Concavity in a coupling for two electrons on two triangles that share a side

The bonds ⟨ij⟩ are 1–2, 1–3, 2–3, 2–4, 3–4. An up and a down electron hop with amplitude −t, and have energy U on the same site and V on bonded sites. Bound the lowest eigenvalue E(U) over the whole range given, and at its midpoint the ground-state mean O of dH/dU, which is the projector on sharing a site.
  (a) t = 2 on 2–3 and 1 elsewhere; V = 1; −3 ≤ U ≤ −1
  (b) t = 1; V = −2; −11 ≤ U ≤ −5
  (c) t = 3; V = 2; 3 ≤ U ≤ 5
  (d) t = 1; V = 1; −7 ≤ U ≤ −1

Bounds are rounded outwards (lower ones down, upper ones up). Percentages come from the rounded numbers as printed.

(a) Let ψ depend on the particles' sites, in the order named. No off-diagonal element is positive, so by Perron–Frobenius some ground state is nonnegative and has every symmetry. Up to the site permutations (1 4) and (2 3), and exchanging the electrons, the amplitudes (with their weights) are ψ₁ on [1,1] (2), ψ₂ on [1,2] (8), ψ₃ on [1,4] (2), ψ₄ on [2,2] (2), ψ₅ on [2,3] (2). The weight w counts the configurations that share an amplitude. H is symmetric for the squared norm Σ wψ², and ⟨H⟩ = Σ wψ(Hψ)/Σ wψ². On the amplitudes, H acts as
  (Hψ)₁ = Uψ₁ − 4ψ₂
  (Hψ)₂ = −ψ₁ − ψ₂ − ψ₃ − ψ₄ − ψ₅
  (Hψ)₃ = −4ψ₂
  (Hψ)₄ = −4ψ₂ + Uψ₄ − 4ψ₅
  (Hψ)₅ = −4ψ₂ − 4ψ₄ + ψ₅

For any positive ψ, the lowest level is a weighted average of the entry-by-entry ratios Hψ/ψ, as the overlap of ψ with that nonnegative ground state shows. So the least ratio is a lower bound (Barta). Barta's bound at the two ends:
  at U = −3, ψ = (19, 19, 11, 52, 35) gives Hψ = (−133, −136, −76, −372, −249) and E ≥ −136/19 ≥ −7.16
  at U = −1, ψ = (21, 27, 18, 56, 46) gives Hψ = (−129, −168, −108, −348, −286) and E ≥ −56/9 ≥ −6.23
A minimum of linear functions is concave, so in between E lies above the chord through these bounds: E ≥ −5.765 + 0.465U.

The trial state (4, 5, 3, 12, 9) gives
  E ≤ [−160 − 1320 − 120 − 1344 − 1062 + (32 + 288)U]/(32 + 200 + 18 + 288 + 162) = (−4006 + 320U)/700,
so −6.695 ≤ E(−2) ≤ −6.63. The midpoint's ground state is a trial state at both ends, so E(midpoint ± s) ≤ E(midpoint) ± sO. Thus (−6.23 + 6.63) ≤ O ≤ (−6.63 + 7.16), or 0.400 ≤ O ≤ 0.530. Numerically (uncertified) E(−2) ≈ −6.639 and O ≈ 0.463, so the range is 28% of |O|.

(b) Now
  (Hψ)₁ = Uψ₁ − 4ψ₂
  (Hψ)₂ = −ψ₁ − 3ψ₂ − ψ₃ − ψ₄ − ψ₅
  (Hψ)₃ = −4ψ₂
  (Hψ)₄ = −4ψ₂ + Uψ₄ − 2ψ₅
  (Hψ)₅ = −4ψ₂ − 2ψ₄ − 2ψ₅

Barta's bound at the two ends:
  at U = −11, ψ = (26, 9, 3, 43, 12) gives Hψ = (−322, −111, −36, −533, −146) and E ≥ −533/43 ≥ −12.40
  at U = −5, ψ = (15, 12, 6, 25, 16) gives Hψ = (−123, −98, −48, −205, −130) and E ≥ −41/5 = −8.2
The chord gives E ≥ −4.7 + 0.7U.

The trial state (6, 3, 1, 10, 4) gives
  E ≤ [−144 − 720 − 24 − 400 − 320 + (72 + 200)U]/(72 + 72 + 2 + 200 + 32) = (−1608 + 272U)/378,
so −10.300 ≤ E(−8) ≤ −10.01. The ends then give (−8.2 + 10.01)/3 ≤ O ≤ (−10.01 + 12.4)/3, or 0.603 ≤ O ≤ 0.797. Numerically E(−8) ≈ −10.013 and O ≈ 0.715, so the range is 27% of |O|.

(c) Now
  (Hψ)₁ = Uψ₁ − 12ψ₂
  (Hψ)₂ = −3ψ₁ − ψ₂ − 3ψ₃ − 3ψ₄ − 3ψ₅
  (Hψ)₃ = −12ψ₂
  (Hψ)₄ = −12ψ₂ + Uψ₄ − 6ψ₅
  (Hψ)₅ = −12ψ₂ − 6ψ₄ + 2ψ₅

Barta's bound at the two ends:
  at U = 3, ψ = (27, 36, 33, 43, 45) gives Hψ = (−351, −480, −432, −573, −600) and E ≥ −40/3 ≥ −13.34
  at U = 5, ψ = (30, 44, 41, 48, 55) gives Hψ = (−378, −566, −528, −618, −706) and E ≥ −528/41 ≥ −12.88
The chord gives E ≥ −14.03 + 0.23U.

The trial state (8, 11, 10, 13, 14) gives
  E ≤ [−2112 − 12848 − 2640 − 5616 − 5096 + (128 + 338)U]/(128 + 968 + 200 + 338 + 392) = (−28312 + 466U)/2026,
so −13.110 ≤ E(4) ≤ −13.05. The ends then give (−12.88 + 13.05) ≤ O ≤ (−13.05 + 13.34), or 0.170 ≤ O ≤ 0.290. Numerically E(4) ≈ −13.058 and O ≈ 0.220, so the range is 55% of |O|.

(d) Now
  (Hψ)₁ = Uψ₁ − 4ψ₂
  (Hψ)₂ = −ψ₁ − ψ₃ − ψ₄ − ψ₅
  (Hψ)₃ = −4ψ₂
  (Hψ)₄ = −4ψ₂ + Uψ₄ − 2ψ₅
  (Hψ)₅ = −4ψ₂ − 2ψ₄ + ψ₅

Barta's bound at the two ends:
  at U = −7, ψ = (18, 7, 4, 29, 9) gives Hψ = (−154, −60, −28, −249, −77) and E ≥ −249/29 ≥ −8.59
  at U = −1, ψ = (36, 34, 28, 58, 43) gives Hψ = (−172, −165, −136, −280, −209) and E ≥ −209/43 ≥ −4.87
The chord gives E ≥ −4.25 + 0.62U.

The trial state (5, 3, 2, 8, 4) gives
  E ≤ [−120 − 456 − 48 − 320 − 192 + (50 + 128)U]/(50 + 72 + 8 + 128 + 32) = (−1136 + 178U)/290,
so −6.730 ≤ E(−4) ≤ −6.37. The ends then give (−4.87 + 6.37)/3 ≤ O ≤ (−6.37 + 8.59)/3, or 0.500 ≤ O ≤ 0.740. Numerically E(−4) ≈ −6.376 and O ≈ 0.634, so the range is 38% of |O|.